The dipole moment μ_z of nitryl fluoride from density matrices under an energy cap

Nitryl fluoride, O₂NF, is planar (yz), with N–F in that order along the twofold axis z. It has N–O = 1.18 Å, N–F = 1.46 Å and ∠ONF = 112°. Ĥ is the Coulomb Hamiltonian of 8 electrons (24 more are frozen) in 8 orbitals: 2b₁² 8a₁² 5b₂² 1a₂² of Hartree–Fock (RHF) in cc-pVDZ, and the 4 virtual combinations closest to the STO-3G space. Its rounded integrals define a finite-basis problem, not the continuum one. Energies are in mEh, with totals counted from E(RHF) = −303.430 Eh. The Fock levels are 2b₁ −682 (81% on F), 8a₁ −581 (66% on O), 5b₂ −567 (93% on O), 1a₂ −534 (100% on O), 3b₁ 101 (51% on O), 9a₁ 209 (47% on N), 10a₁ 567 (53% on O) and 6b₂ 838 (52% on O). Percentages are uncertified weights of orbitals on sets of like atoms and, below, of vectors in excitations i → a of the RHF determinant (only the largest are listed).

ψ is the lowest of 468 ¹A₁ states (in C₂v), and A is the dipole moment μ_z, Σqz over all charges q, about the centre of nuclear charge (in D). Operators are projected on these states. Enclose ⟨A⟩ in ψ by semidefinite programs over the 319 elements of the one- and two-electron density matrices, given the electron number N, the spin S and an upper bound U on the energy. Bounds are rounded outwards. Widths are taken from the printed bounds; other table entries, intermediate steps and diagnostics use unrounded values.

The one-electron matrix of A has the rounded eigenvalues −4.65, −3.76, 1.57, 2.11, 2.13, 2.21, 2.83, 2.93, and the frozen electrons add −2.04. Filling the unrounded ones from either end with 4 pairs gives A₋ = −11.5 ≤ A ≤ A₊ = 18.2. Shell by shell, RHF gives −2.041 (frozen electrons) − 2×4.378 (2b₁) + 2×0.161 (8a₁) + 2×2.207 (5b₂) + 2×2.929 (1a₂) ≈ −0.20. Every state has ⟨O†O⟩ ≥ 0 for O ~ aa (D), a†a† (Q) and a†a (G), and ⟨O†O + OO†⟩ ≥ 0 for aaa (T1) and a†aa (T2). For O ~ a†a that keep its spin and spatial symmetry, the eigenstate ψ also obeys 5 Brillouin equations ⟨[Ĥ, O]⟩ = 0 (B) and, being the lowest, stability, ⟨[O†, [Ĥ, O]]⟩ ≥ 0 (St). So ⟨A⟩ lies between the extremes of A over all density matrices that pass these tests and have ⟨Ĥ⟩ ≤ U; no gap is needed. With U = −69.33, from full CI, verified dual solutions give these intervals, whose widths are in units of 0.332, the distance from RHF's −0.201 to the uncertified true −0.533:
conditions | largest block | seconds | energy ≥ | ⟨A⟩ | width
D and occupations ≤ 2 | 13 | 0.12 | −3564 | [−11.2, 18.0] | 88
DQ | 13 | 0.12 | −480 | [−5.6, 6.2] | 36
DQG | 18 | 0.30 | −74.8 | [−1.3, 0.3] | 4.8
DQG + B | 18 | 0.28 | −74.8 | [−0.77, −0.27] | 1.5
DQG + T1 + T2 | 132 | 6.0 | −69.72 | [−0.73, −0.33] | 1.2
DQG + T1 + T2 + B | 132 | 6.3 | −69.72 | [−0.60, −0.47] | 0.39

B removes 69% of the DQG width. It cannot raise the energy bound, since the relaxed set is closed under orbital rotations. T1 and T2 take the distance from that bound to U from 5.47 to 0.39, for which a square-root law predicts a width of 1.6×√(0.39/5.47) ≈ 0.43; it is 0.4. Keeping occupations between 0 and 2, DQG + B gives [−0.87, −0.18] without D, [−0.89, −0.10] without Q and [−4.5, 5.7] without G.

On states of this N and S, with the squares O†O sorted by O's spin, the DQG certificates read, with rounded multipliers, A + 1.3 ⪰ 0.0679(U − Ĥ) + squares, whose mean in ψ includes 70% from singlet G, 8.1% from singlet Q and 7.0% from singlet D; and 0.3 − A ⪰ 0.0684(U − Ĥ) + squares, whose mean in ψ includes 69% from singlet G, 8.9% from singlet Q and 7.4% from triplet G. DQG's extreme one-electron density matrices (uncertified) differ most in:
element | of A | at the minimum | in ψ | at the maximum
8a₁–9a₁ | 2.8 | −0.150 | −0.046 | 0.049
2b₁–3b₁ | 1.33 | −0.016 | 0.019 | 0.074
9a₁ | −1.74 | 0.059 | 0.039 | 0.038
8a₁ | 0.16 | 1.948 | 1.966 | 1.966
The minimum has |⟨[Ĥ, O]⟩| = 160 for the rotation of 8a₁ into 9a₁, and a violated doublet T2 condition, led by a†(1a₂) a(1a₂) a(3b₁). The maximum has |⟨[Ĥ, O]⟩| = 160 for the rotation of 8a₁ into 9a₁, and a violated doublet T2 condition, led by a†(1a₂) a(1a₂) a(3b₁).

Looser caps give these intervals, beside the extremes over genuine states under the same cap:
cap U | all ¹A₁ states (uncertified) | DQG | DQG + B | DQG + B + St
none | – | [−11.5, 18.2] | [−10.0, 17.9] | [−8.6, 13.2]
0 (RHF) | [−3.2, 2.1] | [−3.3, 2.3] | [−1.6, 0.6] | [−1.6, 0.6]
−65.6 (CISD) | [−1.1, 0.1] | [−1.5, 0.5] | [−0.85, −0.19] | [−0.85, −0.19]
−69.33 (full CI) | [−0.567, −0.500] | [−1.3, 0.3] | [−0.77, −0.27] | [−0.77, −0.27]

Under the RHF and CISD caps, DQG + B gives a narrower interval than perfect knowledge of which density matrices belong to states would. With no cap, B and St leave 73% of DQG's interval, and B alone 94%. The RHF value, −0.201, is first excluded by DQG + B, and DQG + T1 + T2 + B proves that correlation in this space lowers ⟨A⟩ by 0.26 to 0.40 D. ⟨A⟩ is negative, as DQG + B is the first to prove.